Bounds on the charge dispersion of a superconducting island with Josephson energy 8 cos φ + cos 3φ − 8 cos 4φ

A superconducting island has H = 4(n − g)² + V in units of its charging energy e²/2C, with V = 8 cos φ + cos 3φ − 8 cos 4φ. The phase φ has period 2π, and n = −i d/dφ counts Cooper pairs, with no cut-off. The offset charge is g. Bound the charge dispersion, Δ, which is the ground energy at g = ½ minus that at g = 0.

Bounds, including derived ones, are rounded outwards (lower ones down, upper ones up). The relative width of Δ's interval comes from the printed numbers.

Gauging g away makes ψ periodic at g = 0 and antiperiodic at g = ½. Let E₀ be the lowest periodic level, and E₊ and E₋ the lowest even and odd antiperiodic ones, so that Δ = min(E₊, E₋) − E₀. In z = cos φ, V = −64z⁴ + 4z³ + 64z² + 5z − 8. Each of these states has the sign of a known function G, so μₜ = ∫zᵗ Gψ dφ are moments of a positive measure (Handy and Bessis). Write (H − E)Gh = GR, with primes for d/dz. Then ∫GRψ = 0 for h = zᵗ is their recursion, and their Hankel minors are nonnegative.
For E₀, with G = 1 and μ₀ = 1:
  R = (4z² − 4)h″ + 4zh′ + (−64z⁴ + 4z³ + 64z² + 5z − 8 − E)h
  −64μₜ₊₄ + 4μₜ₊₃ + 64μₜ₊₂ + 5μₜ₊₁ + [4(t² − 2) − E]μₜ − 4t(t − 1)μₜ₋₂ = 0
  μ₄ = (−8 − E + 5μ₁ + 64μ₂ + 4μ₃)/64
  μ₅ = (−8 − E − 59μ₁ − 16Eμ₁ + 144μ₂ + 1028μ₃)/1024
  μ₆ = (−4104 − 257E + 1221μ₁ − 16Eμ₁ + 18576μ₂ − 256Eμ₂ + 3332μ₃)/16384
  μ₂μ₄ − μ₃² = (−8μ₂ − Eμ₂ + 5μ₁μ₂ + 64μ₂² + 4μ₂μ₃ − 64μ₃²)/64 ≥ 0
For E₊, with G = cos(φ/2) and μ₀ = 1:
  R = (4z² − 4)h″ + (8z − 4)h′ + (−64z⁴ + 4z³ + 64z² + 5z − 7 − E)h
  −64μₜ₊₄ + 4μₜ₊₃ + 64μₜ₊₂ + 5μₜ₊₁ + [(4t² + 4t − 7) − E]μₜ − 4tμₜ₋₁ − 4t(t − 1)μₜ₋₂ = 0
  μ₄ = (−7 − E + 5μ₁ + 64μ₂ + 4μ₃)/64
  μ₅ = (−71 − E + 21μ₁ − 16Eμ₁ + 144μ₂ + 1028μ₃)/1024
  μ₆ = (−3911 − 257E − 747μ₁ − 16Eμ₁ + 20880μ₂ − 256Eμ₂ + 3332μ₃)/16384
  μ₂μ₄ − μ₃² = (−7μ₂ − Eμ₂ + 5μ₁μ₂ + 64μ₂² + 4μ₂μ₃ − 64μ₃²)/64 ≥ 0
For E₋, with G = sin(φ/2) and μ₀ = 1:
  R = (4z² − 4)h″ + (8z + 4)h′ + (−64z⁴ + 4z³ + 64z² + 5z − 7 − E)h
  −64μₜ₊₄ + 4μₜ₊₃ + 64μₜ₊₂ + 5μₜ₊₁ + [(4t² + 4t − 7) − E]μₜ + 4tμₜ₋₁ − 4t(t − 1)μₜ₋₂ = 0
  μ₄ = (−7 − E + 5μ₁ + 64μ₂ + 4μ₃)/64
  μ₅ = (57 − E + 21μ₁ − 16Eμ₁ + 144μ₂ + 1028μ₃)/1024
  μ₆ = (−3783 − 257E + 3349μ₁ − 16Eμ₁ + 20880μ₂ − 256Eμ₂ + 3332μ₃)/16384
  μ₂μ₄ − μ₃² = (−7μ₂ − Eμ₂ + 5μ₁μ₂ + 64μ₂² + 4μ₂μ₃ − 64μ₃²)/64 ≥ 0

An h with R > 0 contradicts this, and so excludes E. For G = 1 and E = −4,
  h = −z⁶ + 10z⁵ − 10z⁴ − 3z³ + 4z² + 10.2z − 8.8
  h′ = −6z⁵ + 50z⁴ − 40z³ − 9z² + 8z + 10.2
  h″ = −30z⁴ + 200z³ − 120z² − 18z + 8
  R = 64z¹⁰ − 644z⁹ + 616z⁸ + 787z⁷ − 998z⁶ + 81.2z⁵ + 365z⁴ − 258.4z³ + 15.8z² + 28z + 3.2
R is positive for −1 < z < 1, with minimum 0.39 at z ≈ −0.155. Here h changes sign at z ≈ 0.875. Kept only where h < 0, so that hR < 0, the test function is a trial state of energy below E, so E₀ < −4.
For G = sin(φ/2) and E = −5.9,
  h = z⁶ + z⁴ − 0.6z² − 0.6z + 1.7
  h′ = 6z⁵ + 4z³ − 1.2z − 0.6
  h″ = 30z⁴ + 12z² − 1.2
  R = −64z¹⁰ + 4z⁹ + 9z⁷ + 269.3z⁶ + 65z⁵ − 190.7z⁴ − 18.6z³ + 44.06z² − 0.44z + 0.53
R is positive for −1 < z < 1. As h > 0 too, the local energy E + R/h exceeds E, and E₋ > −5.9 (Barta).
The table has the best bounds found as more moments are used, each with an exactly checked h. Diagonalization guides the search for E.

moments up to | E₀ | E₊ | E₋ | Δ | seconds
z⁴ | [−17.1, 13.3] | [−16.1, 14.3] | [−16.1, 14.4] | ≤ 31.4 | 0.1
z⁶ | [−13.5, 4.8] | [−6.1, 9.9] | [−12.3, 4.6] | ≤ 18.1 | 0.1
z⁸ | [−7.5, 0.2] | [−0.3, 5.0] | [−6.8, −2.2] | ≤ 5.3 | 0.1
z¹⁰ | [−5.9, −4.4] | [1.86, 2.64] | [−5.67, −4.6] | ≤ 1.3 | 0.2
z¹² | [−5.34, −5.10] | [2.14, 2.34] | [−5.26, −5.14] | ≤ 0.2 | 0.2
z¹⁶ | [−5.2231, −5.2203] | [2.2501, 2.2523] | [−5.2076, −5.2064] | [0.0127, 0.0167] | 0.3
z²⁰ | [−5.221733, −5.221717] | [2.251272, 2.251284] | [−5.2070059, −5.2069997] | [0.0147111, 0.0147333] | 0.5
z²⁴ | [−5.22172499, −5.22172493] | [2.25127847, 2.25127852] | [−5.20700289, −5.20700286] | [0.01472204, 0.01472213] | 0.7

The last interval for Δ has a width of 6.1×10⁻⁶ times its midpoint. At g = ½ the ground state is odd about φ = 0 in this gauge, and the first excitation energy lies in [7.45828133, 7.45828141].

The same method gives Δ as the capacitance is scaled, with V and the unit of energy kept.

factor | Δ
0.5 | [0.22806, 0.22826]
1 | [0.01472204, 0.01472213]
2 | [0.0001727725, 0.0001727766]
3 | [0.0000040646, 0.0000040714]